The saturation field of the Hubbard model on a chain with four-rings, pentagons and four sites per cell

Spin-½ electrons move on an infinite one-dimensional lattice with sites A, B, C and D in each cell. Each cell's bonds, with the far end's cell offset in brackets, are of five types:
  α: A–B
  β: A–C
  γ: A–D
  δ: A–C(1), C–A(1)
  ζ: D–D(1)
Coordination numbers are 5 for A, 1 for B, and 3 for C and D.

  H = −Σ_bonds t T_ij + Σ_sites U d_i,

with T_ij = Σ_σ (c†_iσ c_jσ + h.c.), n_i = n_i↑ + n_i↓ and d_i = n_i↑ n_i↓. Here t = 1 and U = 10. There is n = 1 electron per site. A field adds −ω times the total Sᶻ. What is the least ω = ω_c at which the state with all spins up is a ground state?

Bounds are rounded outwards (lower ones down, upper ones up), and Lanczos's values of Δ up. Percentages come from the printed bounds.

A lower bound on ω_c. The polarized state cannot hop, and is an eigenstate of H with energy 0 per site. If one flipped spin changes H by Δ, a dilute gas of them wins for ω < −Δ. Apply 4 S⁻_A − S⁻_B − 3 S⁻_C − S⁻_D, summed over the cells R with phase exp(ikR) at k = 0. Lanczos's recursion from this state has the diagonal elements 0, 10, ≈9.9026, ≈9.3584, ≈7.8016 and squared couplings 394/27, 81088/5319, ≈12.600, ≈18.203. Numbers marked ≈ are rounded from exact fractions, which the later steps use. Two vectors give Δ = 5 − √(25 + 394/27) ≤ −1.2922, and further ones −1.4446, −1.4637 and −1.4686.
A larger basis has every configuration, up to translation, that H reaches in a few steps from a flip within one site. With 138 of them, the lowest Δ is about −1.474 at k = 0, −1.427 at π/6, −1.302 at π/3, −1.164 at π/2, −1.124 at 2π/3, −1.181 at 5π/6 and −1.213 at π. At k = 0 the proved bounds are:
steps | configurations | ω_c is at least
1 | 16 | 1.3043
2 | 44 | 1.4600
3 | 74 | 1.4729
4 | 108 | 1.4739
6 | 172 | 1.4740
Going on to 364 configurations adds nothing at this precision.
The flip can also fall apart. A hole at k = 0 changes H by at most −3.2587, and a distant down electron at k = 0 by at most 6.4895, which together prove nothing.

An upper bound. Spread the terms of one cell of H − ωSᶻ − μ Σ n_i over equivalent places in a cluster operator h, or in several (I, II, …). The whole is then a positive sum of symmetric copies of these, so if all spins up is lowest in each, it is an exact ground state. The table has the least ω for which this was proved, with each type of term's total shared equally and with the shares optimized. In equal sharing, each of several clusters counts once for every symmetric copy that it has per cell. Sites are named by position, so B1 is site B of cell 1.
row | sites | bonds | equal weights | optimized | excess over 1.474 | seconds
(a) | A0 B0 C0; A0 D0 C1; A0 D0 D1 | 1α 1β; 1γ 1δ; 1γ 1ζ | 4.984 | 3.137 | 113% | 0.3
(b) | A0 B0 C0; A0 D0 D1; A0 B0 C1 | 1α 1β; 1γ 1ζ; 1α 1δ | 4.427 | 3.248 | 120% | 0.2
(c) | A0 B0 C0 D0; A0 D0 C1 D1 | 1α 1β 1γ; 1γ 1δ 1ζ | 3.420 | 3.072 | 108% | 0.3
(d) | A0 B0 D0 D1; A0 A1 C1 A2 | 1α 1γ 1ζ; 1β 2δ | 2.660 | 2.377 | 61% | 0.2
(e) | A0 C0 D0 A1 D1; A0 B0 C0 A1 C1 | 1β 2γ 1δ 1ζ; 1α 2β 2δ | 2.974 | 2.232 | 51% | 0.7
(f) | A0 B0 C0 D0 C1; D0 A1 B1 D1 D2 | 1α 1β 1γ 1δ; 1α 1γ 2ζ | 4.090 | 2.483 | 68% | 0.6
(g) | A0 B0 C0 D0 A1 D1 | 1α 1β 2γ 1δ 1ζ | 2.831 | 2.437 | 65% | 0.7
(h) | A0 B0 C0 D0 C1 D1 | 1α 1β 1γ 1δ 1ζ | 2.998 | 2.438 | 65% | 0.6
(i) | A0 B0 C0 D0 A1 C1 D1 | 1α 2β 2γ 2δ 1ζ | 2.204 | 2.115 | 43% | 3
(j) | C0 D0 A1 B1 C1 D1 C2 | 1α 1β 1γ 2δ 1ζ | 2.224 | 2.087 | 42% | 2

Row (d), with sites numbered from 1 as listed, has bonds α 12, γ 13, ζ 34 in I and β 23, δ 13 34 in II. At ω = 2.38 and μ = 5, take
  h on I = −T_12 − T_13 − T_34 + 2.866 d_1 + 10 d_2 + 10.15 d_3 − 0.15 d_4 − 1.433 n_1 − 5 n_2 − 5.075 n_3 + 0.075 n_4 − 0.776 Sᶻ_1 − 2.38 Sᶻ_2 − 1.6 Sᶻ_3 − 0.78 Sᶻ_4.
  h on II = −T_23 − 2(T_13 + T_34)/2 + 4.756(d_1 + d_4)/2 + 2.378 d_2 + 10 d_3 − 2.378(n_1 + n_4)/2 − 1.189 n_2 − 5 n_3 − 1.069(Sᶻ_1 + Sᶻ_4)/2 − 0.535 Sᶻ_2 − 2.38 Sᶻ_3.
All spins up has −14.201 and −10.559. With Sᶻ lower by ½, 1, 3/2, … the lowest levels exceed that by about 0.12, 0.001, 0.24, 0.47, 2.14, 2.83, 4.84, 5.54 on I; 0.89, 0.001, 1.04, 0.31, 1.49, 0.69, 4.09, 3.98 on II. So ω_c ≤ 2.38. The table's 2.377 has a separate certificate, not shown, with less rounded coefficients.

Row (j) is best, and equal weights reach only 2.204. Result: 1.474 ≤ ω_c ≤ 2.087. So no larger complex can lie more than 0.613 per flip below the best of the trial states. The upper bound comes from row (j), by a separate certificate that is not shown.